A sum of squares for two coupled anharmonic coordinates

(a) A particle in two dimensions has H = −∇² + V with V = 9x⁴ + x²y²/4 + 2y⁴ (ħ²/2m = 1). E₀ is its lowest energy. Enclose E₀ between a sum of squares and a Gaussian.
(b) As in (a), with V = 9x⁴ + x²y²/4 + 4y⁴.

Bounds are rounded outwards (lower ones down, upper ones up). Gaps and percentages come from the rounded numbers as printed.

(a) For any real vector field W, H = ΣAᵢ†Aᵢ + U with Aᵢ = ∂ᵢ + Wᵢ and U = V + div W − |W|². So E₀ ≥ min U.

W = (3x/2, 3y/2) has div W = 3 and |W|² = 9x²/4 + 9y²/4, so
  U = 9x⁴ + x²y²/4 + 2y⁴ − 9x²/4 − 9y²/4 + 3
    = 9(x² − y²/24 − 1/8)² + (127/64)(y² − 75/127)² + x²y² + 1101/508
and E₀ ≥ 1101/508 > 2.16.

W = (2x, y) has div W = 3 and |W|² = 4x² + y², so
  U = 9x⁴ + x²y²/4 + 2y⁴ − 4x² − y² + 3
    = 9(x² − y²/24 − 2/9)² + (127/64)(y² − 112/381)² + x²y² + 2725/1143
and E₀ ≥ 2725/1143 > 2.38.

Upper bound. Let ψ² be Gaussian with variances (α, β) and mean 0, so that its kinetic energy is 1/(4α) + 1/(4β). Here ⟨V⟩ = 27α² + αβ/4 + 6β². With α = 1/6 and β = 1/4, E₀ ≤ (3/2 + 1) + (3/4 + 1/96 + 3/8) = 349/96 < 3.64.

So 2.38 ≤ E₀ ≤ 3.64, a gap of 35% of the zero-point energy. Numerically (uncertified) E₀ ≈ 3.554. On the same scale the lower bounds 2.16 and 2.38 miss it by 39% and 33%, and the upper by 2.4%.

(b) W = (2x, 2y) has div W = 4 and |W|² = 4x² + 4y², so
  U = 9x⁴ + x²y²/4 + 4y⁴ − 4x² − 4y² + 4
    = 9(x² − y²/24 − 2/9)² + (255/64)(y² − 80/153)² + x²y² + 1132/459
and E₀ ≥ 1132/459 > 2.46.

W = (2x, 5y/3) has div W = 11/3 and |W|² = 4x² + 25y²/9, so
  U = 9x⁴ + x²y²/4 + 4y⁴ − 4x² − 25y²/9 + 11/3
    = 9(x² + y²/72 − 2/9)² + (2303/576)(y² − 16/47)² + 389/141
and E₀ ≥ 389/141 > 2.75.

Upper bound. Here ⟨V⟩ = 27α² + αβ/4 + 12β². With α = 1/6 and β = 1/4, E₀ ≤ (3/2 + 1) + (3/4 + 1/96 + 3/4) = 385/96 < 4.02.

So 2.75 ≤ E₀ ≤ 4.02, a gap of 33% of the zero-point energy. Numerically (uncertified) E₀ ≈ 3.899. On the same scale the lower bounds 2.46 and 2.75 miss it by 37% and 29%, and the upper by 3.1%.